Temple's bound for H₁₂¹¹⁺ as a hexagon with spokes

Nuclei 1–6 (charge 1) are at height z = 0, 1 from the z axis, at azimuths 0°, 60°, …, 300°; nuclei 7–12 (charge 1) are at height z = 0, 2.2 from the z axis, at azimuths 0°, 60°, …, 300°. They are held fixed. An electron in ℝ³, at distances r₁, …, r₁₂ from them, has H = −½Δ − 1/r₁ − … − 1/r₁₂ in atomic units. We enclose its ground energy E from a trial function's mean ⟨H⟩ and variance σ².

Bounds are rounded outwards (lower ones down, upper ones up), and gaps come from the printed numbers. Each basis's ⟨H⟩ and Eckart's numerator are rounded up, and ρ and Eckart's denominator down.

The point group D₆h makes the sites within {1–6} and {7–12} equivalent. The distances, which the sums use unrounded, are
site | to 1–6 | to 7–12 | others' charge/distance, summed | ⟨H⟩ in its 1s orbital
1 | 1 (×2), 1.73 (×2), 2 | 1.2, 1.91 (×2), 2.84 (×2), 3.2 | 6.55 | −6.14
7 | 1.2, 1.91 (×2), 2.84 (×2), 3.2 | 2.2 (×2), 3.81 (×2), 4.4 | 4.56 | −4.78

The ground state has no node, so the group leaves it unchanged, and all trial functions below are invariant too. If ρ is at most the next level of that symmetry, then ⟨(H−E)(H−ρ)⟩ ≥ 0, so E ≥ ⟨H⟩ − σ²/(ρ − ⟨H⟩) once ⟨H⟩ < ρ. Birman–Schwinger with N Sturmian shells on each of the 12 sites and a bounded tail certifies these floors under the first three such levels:
N | lowest | second | third | time
2 | −11.4 | −10.9 | −9.20 | 40 ms
4 | −7.76 | −5.83 | −4.78 | 40 ms
6 | −7.42 | −5.17 | −4.07 | 50 ms
8 | −7.38 | −5.07 | −4.01 | 80 ms
12 | −7.37 | −5.05 | −4.00 | 0.3 s
19 | −7.360 | −5.046 | −3.995 | 4.8 s
So take ρ = −5.05.

As a first trial function u, add up
10e^(−1.2rᵢ²) + 5e^(−8rᵢ²) for i = 1–6;
e^(−8rᵢ²) for i = 7–12.
With T = −½Δ and V = T − H, normalized u has ⟨T⟩ = 1.22, ⟨V⟩ = 8.50, ‖Tu‖² = 4.09, 2⟨Tu,Vu⟩ = 25.45 and ⟨V²⟩ = 75.41. So ⟨H⟩ is in [−7.28, −7.27] and σ² = ‖Hu‖² − ⟨H⟩² ≈ 4.09 − 25.45 + 75.41 − 53.00, from unrounded integrals, is at most 1.06, which gives E ≥ −7.28 − 1.06/2.22 ≥ −7.76.

Now give each site Gaussians with exponents 0.06×2.5ʲ, j = 0–31 for s, 1–10 for p, 1–6 for d and 2–4 for f, and keep their combinations of that symmetry; the interval integrals take 83 s. Temple uses the Ritz vector, and Lehmann's bound is Temple's maximized over the basis, which grows in j or in angular momentum, whichever gives the smaller σ². The split is the percentage of σ² within 0.08 of a site, from 0.08 to 0.8, and beyond 0.8 (uncertified).
basis | size | ⟨H⟩ | σ² ≤ | split | Temple | Lehmann | its gap/(−E)
s, j≤3 | 8 | −7.235 | 1.54 | 35/53/12 | −7.94 | −7.85 | 8.4%
s, j≤6 | 14 | −7.297 | 0.795 | 60/28/12 | −7.66 | −7.59 | 4.0%
s, j≤10 | 22 | −7.299 | 0.362 | 28/46/26 | −7.46 | −7.42 | 1.6%
sp, j≤10 | 42 | −7.3555 | 0.122 | 76/15/9 | −7.409 | −7.405 | 0.67%
sp, j≤15 | 52 | −7.3555 | 0.0403 | 28/45/27 | −7.373 | −7.368 | 0.17%
spd, j≤15 | 76 | −7.35812 | 0.0112 | 89/7/4 | −7.3630 | −7.3627 | 0.062%
spd, j≤20 | 86 | −7.358129 | 0.00233 | 45/34/21 | −7.35914 | −7.35892 | 0.011%
spdf, j≤20 | 98 | −7.358167 | 0.00123 | 82/13/5 | −7.35870 | −7.35868 | 0.0070%
spdf, j≤25 | 108 | −7.358167 | 0.000332 | 32/48/20 | −7.35832 | −7.35830 | 0.0018%
spdf, j≤31 | 120 | −7.3581673 | 0.000240 | 6/67/27 | −7.358272 | −7.358256 | 0.0012%
In the last row Temple's bound is 0.000240/2.31 ≈ 0.00010 under ⟨H⟩, and beats the Sturmian floor −7.360.

Raising the top exponent from 55879 to 5.5×10⁶ divides σ² by 4.8 and lifts Temple's bound by 0.0039, while the unrounded ⟨H⟩ moves by 7×10⁻⁹. A missing cusp costs variance in proportion to (charge × ψ)² at the site. The best ψ has |ψ| = 0.46 at {1–6} and |ψ| = 0.058 at {7–12}, which, counting every site, predicts shares of 98% and 2%; within 0.08 of the sites, the row spd, j≤15 has 98% and 2%. In the row s, j≤10, Lehmann's vector cuts Temple's error, measured from −7.3581673, 1.6-fold although only 94% of it is the wanted state; 6% is the last row's second Ritz state, at −5.04.

Leaving out some of the 120 functions moves the two unrounded bounds as follows:
left out | ⟨H⟩ rises by | Lehmann falls by
j>10 | 6.3×10⁻⁶ | 0.040
exponents up to 0.15 | 2.3×10⁻⁶ | 1.1×10⁻⁵
p | 0.00068 | 0.0023
d | 0.00026 | 0.0017
f | 3.8×10⁻⁵ | 0.00024
those on {1–6} | 0.21 | 0.43
those on {7–12} | 0.00077 | 0.00061

The second level's floor from N = 2, −10.9, is under E itself and can't serve as ρ. With ρ = −5.83 from N = 4, Temple's last gap would be 0.00016 in place of 0.00010. Ignoring symmetry, ρ couldn't exceed the first excited level, about −6.35 (uncertified), which would widen the gap at least 2.2-fold. Lehmann's method with two levels under ρ = −4 gives E ≥ −7.358227. Its floor for the second level of this symmetry, with the second Ritz value, puts that level in [−5.04415, −5.04402], which is [2.31401, 2.31421] above E. By Eckart's inequality, at most (⟨H⟩ − E)/(ρ − E) ≤ 6.0×10⁻⁵/2.30 ≤ 2.7×10⁻⁵ of the last Ritz vector's squared norm lies outside the true state. Altogether −7.358227 ≤ E ≤ −7.3581673.